A quantum dot of 14 unit cubes in two layers

Layer 1:
A B · ·
C D E F
G H · ·

Layer 2:
· I · ·
J K L ·
M N · ·

Layers are stacked along z, with x to the right and y up the page. Bound the lowest eigenvalue λ of the continuum −∇² in the union of A to N, with ψ = 0 on its surface. Then bound the probabilities of some well-occupied cubes.

Bounds, including those on probabilities, are rounded outwards (lower ones down, upper ones up). Gaps and the probabilities' ranges come from the printed bounds.

Enlarging the dot lowers λ, so the enclosing 4×3×2 box gives λ ≥ π²(1/16 + 1/9 + 1/4) ≥ 4.180. The ball of the same volume 14, with a radius just under 1.4952, lies lower too (Faber–Krahn), so λ ≥ π²/1.4952² ≥ 4.414. Along a wall-to-wall chord of length ℓ, the kinetic energy is at least π²/ℓ² per unit probability. Summed over the axis-parallel chords through a point, 1/ℓ² is 1/16 + 1/9 + 1/4 = 61/144 in C and D; 1/9 + 1/9 + 1/4 = 17/36 in K; 1/9 + 1/4 + 1/4 = 11/18 in B, G, H, J and N; 1/4 + 1/4 + 1/4 = 3/4 in M; 1/16 + 1/4 + 1 = 21/16 in E; 1/9 + 1/4 + 1 = 49/36 in A, I and L; and no less in F. So λ ≥ 61π²/144 ≥ 4.180.

A plane section, which costs at least its own lowest level (certified separately), can replace two of the chords. Each cube then pays for its section and for the chord normal to it.

normal | sections and their lower bounds | a cheapest cube | λ ≥
x | BDHIKN 3.56; ACGJM 4.69; EL 12.33; F 19.73 | D: 3.56 + π²/16 | 4.17
y | CDEFJKL 3.49; GHMN 4.93; ABI 9.58 | C: 3.49 + π²/9 | 4.58
z | ABCDEFGH 3.26; IJKLMN 4.31 | B: 3.26 + π²/4 | 5.72

The inscribed 2×2×2 box CDGHJKMN gives λ ≤ 3π²/4 ≤ 7.403. A better trial state mixes the normalized ground states of four boxes, each extended by zero: u₁ on CDGHJKMN (2×2×2, level 7.403), u₂ on ABCDGH (2×3×1, level 13.44), u₃ on BDHIKN (1×3×2, level 13.44) and u₄ on CDEJKL (3×1×2, level 13.44). Where they overlap, (∫uᵢuⱼ, ∫∇uᵢ·∇uⱼ) is (0.486, 2.94) for u₁u₂, u₁u₃ and u₁u₄; (0.360, 2.18) for u₂u₃; (0.348, 1.63) for u₂u₄; (0.512, 2.40) for u₃u₄. These are rounded to the safe side, and ψ = 20u₁ + 2u₂ + 3u₃ + 3u₄ has ∫ψ² ≥ 595.232 and ∫|∇ψ|² ≤ 4286.6, so λ ≤ 7.202.

Hersch's method gives each shared face its own number p, and adds p∫ψ² over that face to the energy on one side and −p∫ψ² on the other, which changes nothing in total. Each cube then separates into intervals with these Robin coefficients at their ends (∞ at walls), and λ is at least the lowest cube's level. The table gives each interval's two coefficients and its ground state, with rounded constants and coordinates measured within the cube, and adds up the exact levels, each rounded down.

cube | x ends: ground state | y | z | level ≥
A | (∞, −1.2): sinh(0.790x) | (−1.8, ∞): sinh(1.68(1−y)) | (∞, ∞): sin(πz) | −0.63 − 2.82 + 9.86 = 6.41
B | (1.2, ∞): sin(2.09(1−x)) | (−1.6, ∞): sinh(1.43(1−y)) | (∞, 0.8): sin(1.96z) | 4.37 − 2.04 + 3.83 = 6.16
C | (∞, −0.3): sin(1.35x) | (0.2, 1.8): sin(1.17(1−y) + 0.57) | (∞, 0.3): sin(1.74z) | 1.82 + 1.35 + 3.03 = 6.20
D | (0.3, 2.4): sin(1.30(1−x) + 0.50) | (0.7, 1.6): cos(1.35y − 0.48) | (∞, 0.1): sin(1.63z) | 1.69 + 1.81 + 2.66 = 6.16
E | (−2.4, 3.6): sinh(2.39(1−x) + 0.80) | (∞, ∞): sin(πy) | (∞, 0): sin(πz/2) | −5.73 + 9.86 + 2.46 = 6.59
F | (−3.6, ∞): sinh(3.59(1−x)) | (∞, ∞): sin(πy) | (∞, ∞): sin(πz) | −12.93 + 9.86 + 9.86 = 6.79
G | (∞, −0.3): sin(1.35x) | (∞, −0.2): sin(1.43y) | (∞, 0): sin(πz/2) | 1.82 + 2.05 + 2.46 = 6.33
H | (0.3, ∞): sin(1.74(1−x)) | (∞, −0.7): sin(0.921y) | (∞, 0): sin(πz/2) | 3.03 + 0.84 + 2.46 = 6.33
I | (∞, ∞): sin(πx) | (−2.1, ∞): sinh(2.03(1−y)) | (−0.8, ∞): sin(0.759(1−z)) | 9.86 − 4.12 + 0.57 = 6.31
J | (∞, −0.5): sin(1.17x) | (0.3, ∞): sin(1.74(1−y)) | (−0.3, ∞): sin(1.35(1−z)) | 1.35 + 3.03 + 1.82 = 6.20
K | (0.5, 2.5): sin(1.40(1−x) + 0.51) | (0.6, 2.1): sin(1.39(1−y) + 0.59) | (−0.1, ∞): sin(1.50(1−z)) | 1.96 + 1.93 + 2.26 = 6.15
L | (−2.5, ∞): sinh(2.46(1−x)) | (∞, ∞): sin(πy) | (0, ∞): cos(πz/2) | −6.08 + 9.86 + 2.46 = 6.24
M | (∞, −0.2): sin(1.43x) | (∞, −0.3): sin(1.35y) | (0, ∞): cos(πz/2) | 2.05 + 1.82 + 2.46 = 6.33
N | (0.2, ∞): sin(1.69(1−x)) | (∞, −0.6): sin(1.05y) | (0, ∞): cos(πz/2) | 2.85 + 1.10 + 2.46 = 6.41

Hence λ ≥ 6.15, set by K, which beats the planes' 5.72. Subdividing tightens this. Each row below uses the optimal p on its grid for the lower bound, and Rayleigh–Ritz with piecewise triquadratic functions for the upper one. Graded parts grow as 1:3:5 from both ends.

parts per side | numbers p | functions | lower | upper | gap/upper | time
1 | 21 | 45 | 6.25 | 6.71 | 6.9% | 10 ms
2 equal | 252 | 595 | 6.34 | 6.63 | 4.4% | 50 ms
4 equal | 2352 | 5895 | 6.45 | 6.60 | 2.3% | 0.6 s
4 graded | 2352 | 5895 | 6.493 | 6.584 | 1.4% | 0.4 s
6 graded | 8316 | 21275 | 6.531 | 6.578 | 0.71% | 6.2 s

Add a potential ±v where the ground state has probability P. As a trial state it gives λ(±v) ≤ λ ± vP, so with λ ≤ 6.578, Hersch's lower bounds on λ(+v) and λ(−v) confine P.

place | v | λ(+v) ≥ | λ(−v) ≥ | proved range of P | best trial state
D | 2 | 6.868 | 6.010 | 14.5% to 28.4% | 20.9%
K | 2 | 6.826 | 6.061 | 12.4% to 25.9% | 18.4%
C | 2 | 6.710 | 6.210 | 6.6% to 18.4% | 12.4%